Where are the electrons of Ta⁴¹⁺?

Ta⁴¹⁺ (germanium-like tantalum) has 32 electrons and a fixed nucleus, with H = Σᵢ(−½∇ᵢ² − 73/rᵢ) + W (continuum, nonrelativistic, atomic units), where W sums 1/rᵢⱼ over 496 pairs. Let n count the electrons within R of the nucleus. Bound ⟨n⟩ in an exact ground state, of energy E, for R = 0.028, 0.099, 0.34 and 0.52 bohr.

Bounds are rounded outwards (lower ones down, upper ones up). The gap and percentages come from the printed numbers.

The Hartree–Fock determinant [Ar] 3d¹⁰ 4s² 4p² ³P gives E ≤ −13726. So for any number t, a lower bound L on H + tn gives, in the ground state, t⟨n⟩ ≥ L − E ≥ L + 13726. Smearing the 32 electrons to Gaussians of width s lowers their repulsion, and their difference from a screening charge (charges q shaped like exp(−r²/a²)) has a positive Coulomb energy. Dropping that square gives Onsager's inequality W ≥ Σᵢu(rᵢ) − D, with u(r) = maxₛ[Σq erf(r/√(a² + s²))/r − 1/(√(2π)s)] and D = ΣΣqq′/√(π(a² + a′²)). That leaves independent electrons, whose lowest levels we add up. At t = 0, (q, a) = (1.7, 0.02), (5.6, 0.056), (16.9, 0.15), (7.7, 0.33) gives D ≤ 2769.31 (the unrounded sum of self-energies near 57.6, 223, 760, 71.7 and cross terms near 181, 214, 44.7, 667, 145, 405). At a few radii, with one term for each Gaussian and the smeared electron's self-energy last, adding the terms as rounded:

r | best s | u(r) | screened charge 73 − ru
0.01 | 0.014 | 74 + 108 + 126 + 26 − 28 = 306 | 69.9
0.02 | 0.016 | 62 + 104 + 126 + 26 − 25 = 293 | 67.1
0.05 | 0.025 | 33.1 + 84.1 + 121.0 + 26.1 − 16.0 = 248.3 | 60.6
0.1 | 0.040 | 17.0 + 53.8 + 107.8 + 25.4 − 10.0 = 194.0 | 53.6
0.2 | 0.069 | 8.5 + 28.0 + 77.2 + 23.0 − 5.8 = 130.9 | 46.8
0.5 | 0.20 | 3.40 + 11.19 + 33.64 + 14.37 − 1.99 = 60.61 | 42.7
1 | 0.44 | 1.70 + 5.59 + 16.86 + 7.62 − 0.91 = 30.86 | 42.1

Lower bounds on the filled levels of −½∇² − 73/r + u are 1s² −2372.92, 2s² −453.16, 2p⁶ −438.85, 3s² −156.32, 3p⁶ −149.67, 3d¹⁰ −137.21, 4s² −76.12, 4p² −73.19, so E ≥ −11166.64 − 2769.31 ≥ −13936. That gap, 210 or 1.5% of the upper bound's size, gets divided by t, so t can't be small, while a large t distorts the atom.

The term tn is a barrier of radius R for t > 0, which bounds the count from below, and a well for t < 0, which bounds it from above. The screening is refitted each time. The table has the best t tried from a round series, and, if that gives information, a smaller and a larger one.

R | t | L | count
0.028 | 500 | −12969 | ≥ 1.5
0.028 | 1000 | −12092 | ≥ 1.6
0.028 | 2000 | −10656 | ≥ 1.5
0.028 | −500 | −15002 | ≤ 2.6
0.028 | −1000 | −16184 | ≤ 2.5
0.028 | −2000 | −19055 | ≤ 2.7
0.099 | 100 | −12973 | ≥ 7.5
0.099 | 200 | −12095 | ≥ 8.1
0.099 | 500 | −10169 | ≥ 7.1
0.099 | −100 | −14992 | ≤ 12.7
0.099 | −200 | −16162 | ≤ 12.2
0.099 | −500 | −20537 | ≤ 13.7
0.34 | 30 | −13102 | ≥ 20.8
0.34 | 70 | −12038 | ≥ 24.1
0.34 | 150 | −10516 | ≥ 21.4
0.34 | −150 | −18517 | ≤ 31.94
0.34 | −300 | −23273 | ≤ 31.9
0.34 | −700 | −36026 | ≤ 31.9
0.52 | 50 | −12442 | ≥ 25.6
0.52 | 100 | −11032 | ≥ 26.9
0.52 | 200 | −9425 | ≥ 21.5
0.52 | −1000 | −45873 | ≤ 32.2 (no information)

For the barrier of height 1000 and radius 0.028, (q, a) = (1.5, 0.022), (5.6, 0.061), (16.5, 0.15), (8.3, 0.33) gives D ≤ 2652.58 and, per electron, the lower bounds 1s² −1678.78, 2p⁶ −409.72, 2s² −401.17, 3s² −145.37, 3p⁶ −142.62, 3d¹⁰ −138.82, 4s² −72.42, 4p² −70.70, so H + tn ≥ −9439.12 − 2652.58 ≥ −12092. Hence ⟨n⟩ ≥ (−12092 + 13726)/1000 ≥ 1.6.

For the well of depth 1000 and radius 0.028, (q, a) = (1.9, 0.019), (5.7, 0.05), (17.2, 0.15), (7.1, 0.32) gives D ≤ 2935.11 and, per electron, the lower bounds 1s² −3159.74, 2p⁶ −498.52, 2s² −487.13, 3s² −162.93, 3p⁶ −162.71, 3d¹⁰ −134.98, 4s² −78.29, 4p² −77.49, so H + tn ≥ −13248.34 − 2935.11 ≥ −16184. Hence ⟨n⟩ ≤ (−16184 + 13726)/(−1000) ≤ 2.5.

Taking the best rows, and that the count lies between 0 and 32:

R | subshells with ⟨r⟩ < R | determinant's count | certified count | enclosed charge 73 − ⟨n⟩
0.028 | 1s | 2.0 | 1.6 to 2.5 | 70.5 to 71.4
0.099 | 1s 2s 2p | 10.0 | 8.1 to 12.2 | 60.8 to 64.9
0.34 | 1s 2s 2p 3s 3p 3d | 28.0 | 24.1 to 31.9 | 41.1 to 48.9
0.52 | 1s 2s 2p 3s 3p 3d 4s 4p | 31.0 | 26.9 to 32.0 | 41.0 to 46.1

The intervals span 45%, 41%, 28% and 16% of the determinant's counts. On average at most 5.1 electrons lie beyond 0.52 bohr.